A quantum Hall bilayer at total filling 1/4 of the n = 3 Landau level, with bare Coulomb repulsion

Spin-polarized electrons, half in each of two infinite planes, are confined to the n = 3 Landau level, at total filling ν = 1/4, with no tunnelling. Lengths are in magnetic lengths ℓ, and energies in e²/ℓ. The pair potential is v(r) = 1/r, with transform v̂(k) = 2π/k. The level's form factor is F = 1 − (3/2)x + (3/8)x² − (1/48)x³, with x = k². Between the layers it is v_o = v(√(r² + d²)), for separations d = 0.2, 0.6 and 3. We bound ε, the least interaction energy per particle less the uniform mean field, in this projected model.

Bounds are rounded outwards: lower ones and their terms down, and upper ones (the trial states' energies) up. Gaps and percentages come from the printed numbers.

A particle has on average aₘ ≥ 0 partners of relative angular momentum m in its own layer, and bₘ ≥ 0 in the other. The guiding centres Rⱼ have three nonnegative structure factors s = ⟨|Σⱼσⱼ exp(ik·Rⱼ)|²⟩/N, averaged over angles. In s₊, σ = 1 and the mean density's peak is removed; in s₋, σ = ±1 by layer; and in sₓ, σ flips the layer. With [f] = ∫s f exp(−x/2) dx, x = k² and Laguerre's Lₘ(x),

aₘ = 1/4 − 2(−1)ᵐ + ([Lₘ]₊ + [Lₘ]₋)/2, bₘ = 1/4 + ([Lₘ]₊ − [Lₘ]₋)/2, [Lₘ]ₓ = (−1)ᵐ(2 − bₘ).

The last relation holds because swapping a pair's labels is, by the statistics, swapping its positions. Likewise aₘ = 0 for even m. With U_± = F²(v̂ ± v̂_o)/(8π), ε = ε₀ + ([U₊]₊ + [U₋]₋)/2, where ε₀ = −½∫(U₊ + U₋) exp(−x/2) dx = −0.35984, rounded down. Since s ≥ 0, any W ≤ U has [W] ≤ [U], and any Y ≥ 0 has [Y] ≥ 0. A certificate is a W whose moment the constraints bound from below. Interval arithmetic proves each inequality for all x > 0.

d = 0.2.
W₊ = 0.04905L₀ − 0.00005L₁ + 0.0233L₂ + 0.00535L₃ + 0.02295L₄ + 0.0128L₅ + 0.03465L₆ + 0.00795L₇ = 0.156 − 0.48195x + 0.99175x²/2 − 1.1964x³/6 + 0.88495x⁴/24 − 0.38765x⁵/120 + 0.0903x⁶/720 − 0.00795x⁷/5040 ≤ U₊
W₋ = 0.01275L₀ + 0.00005L₁ + 0.007L₂ + 0.00055L₃ + 0.00705L₄ + 0.0013L₅ + 0.01135L₆ + 0.00095L₇ = 0.041 − 0.12515x + 0.25415x²/2 − 0.302x³/6 + 0.21705x⁴/24 − 0.08935x⁵/120 + 0.018x⁶/720 − 0.00095x⁷/5040 ≤ U₋
Y = 0.0002L₀ − 0.0001L₁ + 0.0001L₂ + 0.0001L₄ = 0.0003 − 0.0005x + 0.0007x²/2 − 0.0004x³/6 + 0.0001x⁴/24 ≥ 0

x | 0.5 | 0.8 | 1 | 1.5 | 2 | 3.7 | 4.4 | 6.9
U₊ | 0.07687 | 0.00044 | 0.00967 | 0.08265 | 0.1378 | 0.04856 | 0.00260 | 0.4173
W₊ | 0.01627 | −0.00022 | 0.00429 | 0.03936 | 0.07482 | 0.03840 | 0.00241 | 0.3502
U₋ | 0.00543 | 0.00004 | 0.00096 | 0.01007 | 0.01936 | 0.00923 | 0.00054 | 0.1071
W₋ | 0.00444 | −0.00010 | 0.00092 | 0.00973 | 0.01878 | 0.00904 | 0.00005 | 0.1042
Y | 0.00013 | 0.00009 | 0.00009 | 0.00013 | 0.00023 | 0.00065 | 0.00076 | 0.00106

So [W₊]₊ + [W₋]₋ − [Y]ₓ = 0.2774 − 0.312ν + 0.0365b₀ + 0.0164b₂ + 0.0059a₃ + 0.0048b₃ + 0.016b₄ + 0.0141a₅ + 0.0115b₅ + 0.0233b₆ + 0.0089a₇ + 0.007b₇, and ε ≥ −0.35984 + 0.09970 = −0.26014.

d = 0.6.
W₊ = 0.03695L₀ − 0.00005L₁ + 0.0174L₂ + 0.0041L₃ + 0.01735L₄ + 0.00965L₅ + 0.0262L₆ + 0.00585L₇ = 0.11745 − 0.36285x + 0.74615x²/2 − 0.89875x³/6 + 0.66335x⁴/24 − 0.2897x⁵/120 + 0.06715x⁶/720 − 0.00585x⁷/5040 ≤ U₊
W₋ = 0.02675L₀ + 0.00005L₁ + 0.0128L₂ + 0.0024L₃ + 0.01335L₄ + 0.00565L₅ + 0.0207L₆ + 0.00375L₇ = 0.08545 − 0.26495x + 0.54585x²/2 − 0.65755x³/6 + 0.48335x⁴/24 − 0.2086x⁵/120 + 0.04695x⁶/720 − 0.00375x⁷/5040 ≤ U₋
Y = 0.0002L₀ − 0.0001L₁ + 0.0001L₂ + 0.0001L₄ = 0.0003 − 0.0005x + 0.0007x²/2 − 0.0004x³/6 + 0.0001x⁴/24 ≥ 0

x | 0.5 | 0.8 | 0.9 | 1.5 | 2 | 3.7 | 4.4 | 6.9
U₊ | 0.06807 | 0.00038 | 0.00156 | 0.06859 | 0.1122 | 0.03801 | 0.00201 | 0.3164
W₊ | 0.01222 | −0.00020 | 0.00064 | 0.02968 | 0.05652 | 0.02920 | 0.00171 | 0.2612
U₋ | 0.01423 | 0.00010 | 0.00043 | 0.02413 | 0.04494 | 0.01978 | 0.00112 | 0.2080
W₋ | 0.00871 | −0.00025 | 0.00039 | 0.02172 | 0.04120 | 0.01963 | −0.00083 | 0.1951
Y | 0.00013 | 0.00009 | 0.00009 | 0.00013 | 0.00023 | 0.00065 | 0.00076 | 0.00106

So [W₊]₊ + [W₋]₋ − [Y]ₓ = 0.2792 − 0.2349ν + 0.0104b₀ + 0.0047b₂ + 0.0065a₃ + 0.0017b₃ + 0.0041b₄ + 0.0153a₅ + 0.004b₅ + 0.0055b₆ + 0.0096a₇ + 0.0021b₇, and ε ≥ −0.35984 + 0.11023 = −0.24961.

d = 3.
W₊ = 0.0355L₀ + 0.0145L₂ + 0.0045L₃ + 0.017L₄ + 0.01L₅ + 0.025L₆ + 0.006L₇ = 0.1125 − 0.3525x + 0.731x²/2 − 0.8825x³/6 + 0.652x⁴/24 − 0.286x⁵/120 + 0.067x⁶/720 − 0.006x⁷/5040 ≤ U₊
W₋ = W₊ ≤ U₋

x | 0.5 | 0.9 | 1.8 | 3.8 | 3.9 | 6.6 | 9.5 | 15
U₊ | 0.04608 | 0.00105 | 0.06977 | 0.02358 | 0.01853 | 0.2034 | 0.6054 | 3.571
W₊ | 0.01086 | 0.00055 | 0.04767 | 0.02281 | 0.01778 | 0.1641 | 0.5918 | 2.682
U₋ | 0.03621 | 0.00094 | 0.06732 | 0.02344 | 0.01843 | 0.2032 | 0.6052 | 3.571

So [W₊]₊ + [W₋]₋ = 0.286 − 0.225ν + 0.009a₃ + 0.02a₅ + 0.012a₇, and ε ≥ −0.35984 + 0.11487 = −0.24497.

Upper bounds come from Hartree–Fock states. In a coherent one every electron is in the layers' even superposition, and in a staggered one each layer has its own shifted copy of the pattern.

State | d = 0.2 | d = 0.6 | d = 3
coherent uniform occupation | −0.0807 | −0.0721 | −0.0591
coherent stripes | −0.2172 (period 7) | −0.2034 (period 7.1) | −0.1667 (period 7.1)
coherent triangular Wigner crystal | −0.1998 | −0.1902 | −0.1593
coherent triangular crystal of 2-particle bubbles | −0.2299 | −0.2152 | −0.1754
coherent triangular crystal of 3-particle bubbles | −0.2249 | −0.2102 | −0.1724
coherent triangular crystal of 4-particle bubbles | −0.1958 | −0.1833 | −0.1549
coherent triangular crystal of 5-particle bubbles | −0.1562 | −0.1466 | −0.1301
staggered stripes | −0.2155 (period 14) | −0.1959 (period 13.4) | −0.1841 (period 7.3)
staggered triangular Wigner crystal | −0.2084 | −0.2107 | −0.2132
staggered square Wigner crystal | −0.1997 | −0.2038 | −0.2093
staggered square crystal of 2-particle bubbles | −0.2238 | −0.2140 | −0.1880

Optimized lower bounds follow, first from the pair constraints up to a given m, and last with one group of them left out.

Constraints | d = 0.2 | d = 0.6 | d = 3 | Time
s ≥ 0 alone | −0.3599 | −0.3599 | −0.3599 | –
m ≤ 1 | −0.3599 | −0.3599 | −0.3599 | 0.1 s
m ≤ 3 | −0.3599 | −0.3599 | −0.3599 | 0.1 s
m ≤ 5 | −0.3599 | −0.3599 | −0.3599 | 0.1 s
m ≤ 7 | −0.2591 | −0.2485 | −0.2425 | 0.4 s
m ≤ 11 | −0.2520 | −0.2390 | −0.2265 | 0.3 s
m ≤ 15 | −0.2519 | −0.2390 | −0.2260 | 0.5 s
m ≤ 19 | −0.2518 | −0.2388 | −0.2259 | 0.7 s
m ≤ 19 without the statistics' zeros | −0.2519 | −0.2388 | −0.2260 | –
m ≤ 18 without aₘ ≥ 0 | −0.2741 | −0.2691 | −0.2684 | –
m ≤ 19 without bₘ ≥ 0 | −0.2980 | −0.2508 | −0.2261 | –
m ≤ 19 without sₓ ≥ 0 | −0.2518 | −0.2388 | −0.2259 | –

With gaps relative to the best trial energy:
At d = 0.2, −0.2518 ≤ ε ≤ −0.2299 (9.5%).
At d = 0.6, −0.2388 ≤ ε ≤ −0.2152 (11%).
At d = 3, −0.2259 ≤ ε ≤ −0.2132 (6.0%).

The first amplitudes at the relaxations' optima are uncertified, and 0 means under 0.0005.

m | 0 | 1 | 2 | 3 | 4 | 5 | 6 | 7
pseudopotential Vₘ in a layer | 0.447 | 0.325 | 0.333 | 0.288 | 0.297 | 0.264 | 0.281 | 0.226
d = 0.2, Vₘ across | 0.418 | 0.323 | 0.316 | 0.285 | 0.281 | 0.261 | 0.257 | 0.224
d = 0.2, aₘ | 0 | 0 | 0 | 0 | 0 | 0 | 0 | 0
d = 0.2, bₘ | 0 | 1.18 | 0 | 0 | 0 | 0 | 0 | 0
d = 0.6, Vₘ across | 0.371 | 0.310 | 0.292 | 0.272 | 0.260 | 0.245 | 0.232 | 0.213
d = 0.6, aₘ | 0 | 0 | 0 | 0 | 0 | 0 | 0 | 0
d = 0.6, bₘ | 0 | 1.23 | 0 | 0 | 0 | 0 | 0 | 0
d = 3, Vₘ across | 0.220 | 0.208 | 0.198 | 0.189 | 0.181 | 0.173 | 0.166 | 0.160
d = 3, aₘ | 0 | 0 | 0 | 0 | 0 | 0 | 0 | 0
d = 3, bₘ | 0 | 1.13 | 0 | 0 | 0 | 0 | 0 | 0